Proving the ground-state spin of a seven-site cluster with 12 bonds as a hopping varies

The seven sites have one orbital each, and the 12 bonds are 1–2–…–7, 1–5, 1–7, 2–6, 3–6, 4–7 and 5–7. The Hamiltonian is H = −t Σ hᵢⱼ + U Σ nᵢ↑nᵢ↓, where hᵢⱼ = Σσ (c†ᵢσ cⱼσ + h.c.) hops along a bond. Here t = 1 and U = 6, so energies are in units of t.

Let H(λ) be this Hamiltonian with the hopping on 5–7 multiplied by λ. E(S) is the finite model's lowest energy with four electrons and total spin S. Which spin is lowest at each point of 0.6 ≤ λ ≤ 2?

Lower bounds are rounded down, intervals where the spin is proved are rounded inwards, and those that contain a crossing outwards. Percentages come from the printed intervals.

Values on a grid prove nothing in between, but each E is a minimum of functions linear in λ, and so is concave. It therefore lies above the chord through any two lower bounds, between their points, and below the straight line ⟨H(λ)⟩ of any one trial state, whose slope is that state's hopping energy on the scaled bonds per unit λ. The lower bounds below come from verified Cholesky factorizations (the numbers of multiplets are 196 for S = 0 and 210 for S = 1; 0.2 s in all), and the lines from the lowest state at each point, rounded upwards.

λ | E(0) ≥ | line above E(0) | E(1) ≥ | line above E(1) | other spins ≥
0.6 | −6.9827 | −6.4179 − 0.9411λ | −7.0064 | −6.4589 − 0.9123λ | −4.8419
1 | −7.3766 | −6.3494 − 1.0271λ | −7.3861 | −6.4008 − 0.9851λ | −5.1217
1.2 | −7.5861 | −6.305 − 1.0674λ | −7.5866 | −6.3622 − 1.0202λ | −5.2672
1.5 | −7.9151 | −6.227 − 1.1253λ | −7.9004 | −6.293 − 1.0715λ | −5.4918
2 | −8.5006 | −6.069 − 1.2157λ | −8.4569 | −6.1492 − 1.1538λ | −5.8813

The lines above E(0) from λ = 1.5 and 2 meet at λ ≈ 1.7478, at a height of −8.1938. The nearest rival chord, under E(1), is at −8.1762 there and clears both ends too, so S = 0 on that whole interval. Between λ = 1 and 1.2, the chord under E(0) minus the line −6.4008 − 0.9851λ above E(1) goes from 0.0093 to −0.00318, which gives S = 1 from 1 up to 1.149. The points were chosen one at a time, each near the middle of a long stretch that was still open. Using every interval's chords and the lines from its two ends, they decide this much:

point added | proved | share of the range left open
0.6 and 2 | S = 1 on (0.6, 0.73); S = 0 on (1.76, 2) | 74%
1 | S = 1 on (0.6, 1.06); S = 0 on (1.7, 2) | 46%
1.5 | S = 1 on (0.6, 1.1); S = 0 on (1.35, 2) | 18%
1.2 | S = 1 on (0.6, 1.204); S = 0 on (1.234, 2) | 2.1%

The triplet and the singlet cross somewhere in 1.204 ≤ λ ≤ 1.234. At λ = 1.2 their lines' slopes are −1.0202 and −1.0674, so raising λ favours the singlet.